An electron and a repulsive charge in a three-quarter ball: Temple and Lehmann bounds

In effective atomic units, H = −½∇² + 1/r acts in the 3D continuum region r < 4, 0 < φ < 3π/2, with ψ = 0 at r = 4 and ψ = 0 on the flat part of the boundary. The wave function is regular at r = 0. Enclose E, the second level with the angular factor (sin θ)^(2/3) sin(2φ/3). Levels are counted within that sector.

Bounds, including intermediate ones, are rounded outwards (lower ones down, upper ones up). Gaps and percentages come from the printed numbers.

If E < ρ ≤ E₃, the third level, then (H − E)(H − ρ) ≥ 0. That gives Temple's E ≥ ⟨H⟩ − variance/(ρ − ⟨H⟩) whenever ⟨H⟩ < ρ. Since 1/r ≥ 0.25, and the third level without it is at least 3.392, E₃ ≥ 3.642. Rounding down, take ρ = 3.6.

The angular factor is an eigenfunction of the angular Laplacian with eigenvalue −10/9. Put r = 4x and write the radial function as r^(2/3) f(x). On 0 < x < 1,
  Hf = [−3x f″ − 10f′ + 24f]/(96x).
The measure is x^(10/3) dx, and f needs f(1) = 0. The first four basis functions are
  f₁ = 1 − x,  Hf₁ = (17/48)/x − 1/4
  f₂ = x − x²,  Hf₂ = −(5/48)/x + 25/48 − (1/4)x
  f₃ = x² − x³,  Hf₃ = −13/48 + (3/4)x − (1/4)x²
  f₄ = x³ − x⁴,  Hf₄ = −½x + (25/24)x² − (1/4)x³
i, j | ⟨fᵢ, fⱼ⟩ | ⟨fᵢ, Hfⱼ⟩ | ⟨Hfᵢ, Hfⱼ⟩
1, 1 | 27/1976 | 57/4160 | 5261/349440
1, 2 | 27/3344 | 501/63232 | 1199/139776
2, 2 | 27/5225 | 1923/347776 | 20603/2655744
1, 3 | 27/5225 | 273/53504 | 23741/3793920
2, 3 | 27/7700 | 5403/1337600 | 58937/8346624
3, 3 | 27/10850 | 3777/1170400 | 58717/8025600
1, 4 | 27/7700 | 591/167200 | 86293/16693248
2, 4 | 27/10850 | 897/292600 | 2750659/417331200
3, 4 | 27/14756 | 5001/1909600 | 37763/5107200
4, 4 | 27/19499 | 213/95200 | 428933/54423600

The 2×2 secular equation ε² − 3.39950ε + 2.39783 ≈ 0 has roots 0.99881 and 2.4007 (rounded up), so E ≤ 2.4007. Lehmann's vector, which maximizes the Temple bound, is near
  f = 2f₁ − 3f₂ = 2 − 5x + 3x²,
  Hf = (49/48)/x − 33/16 + (3/4)x,
with ⟨H⟩ = 27515/12384 ≈ 2.22 and variance 1.407. Subtracting 1.407/1.38 ≈ 1.02 gives E ≥ 1.20.
The 3×3 secular equation ε³ − 8.07158ε² + 18.2155ε − 11.0487 ≈ 0 has roots 0.98157, 2.4001 and 4.6900 (rounded up), so E ≤ 2.4001. Lehmann's vector is near
  f = 5f₁ − 11f₂ + 4f₃ = 5 − 16x + 15x² − 4x³,
  Hf = (35/12)/x − 129/16 + (23/4)x − x²,
with ⟨H⟩ ≈ 2.42 and variance 1.190. Subtracting 1.190/1.18 ≈ 1.01 gives E ≥ 1.41.
The 4×4 secular equation ε⁴ − 16.11197ε³ + 82.14078ε² − 152.3099ε + 84.66208 ≈ 0 has roots 0.98131, 2.2552, 4.6523 and 8.2233 (rounded up), so E ≤ 2.2552. Lehmann's vector is near
  f = 5f₁ + 38f₂ − 121f₃ + 72f₄ = 5 + 33x − 159x² + 193x³ − 72x⁴,
  Hf = −(35/16)/x + 821/16 − (545/4)x + (421/4)x² − 18x³,
with ⟨H⟩ ≈ 2.2591 and variance 0.03602. Subtracting 0.03602/1.341 ≈ 0.0269 gives E ≥ 2.2322.

More polynomials close the gap, which is given relative to Δ = E₃ − E ≈ 1.84:
functions | Ritz upper | Temple with Ritz's vector | Lehmann lower | gap/Δ | seconds
2 | 2.5 | 1.1 | 1.2 | 0.71 | 0.002
3 | 2.41 | 1.21 | 1.43 | 0.53 | 0.003
4 | 2.256 | 2.207 | 2.234 | 0.012 | 0.004
5 | 2.255 | 2.201 | 2.234 | 0.011 | 0.005
7 | 2.25247 | 2.25180 | 2.25222 | 1.4e-4 | 0.009
9 | 2.25245118 | 2.25244867 | 2.25245029 | 4.8e-7 | 0.01
12 | 2.2524511449809 | 2.2524511449631 | 2.2524511449736 | 4.0e-12 | 0.03

The lower bound that each floor gives, with four functions (the last is min Hψ/ψ for a polynomial with two nodes):
floor | ρ | Lehmann
potential's minimum | 3.642 | 2.2351
local energy | 4.09 | 2.2410
At ρ = 3.6, raising the lower bound from 2.234 to 2.2524511449736 closes 84% of the 4-function gap.

Local-energy bounds on the same level with ∂ψ/∂r = −σψ at r = 4:
σ | lower | upper
0 | 1.4804 | 1.4805
0.2 | 1.5317 | 1.5318
2 | 1.8766 | 1.8767
∞ (ψ = 0) | 2.2524 | 2.2525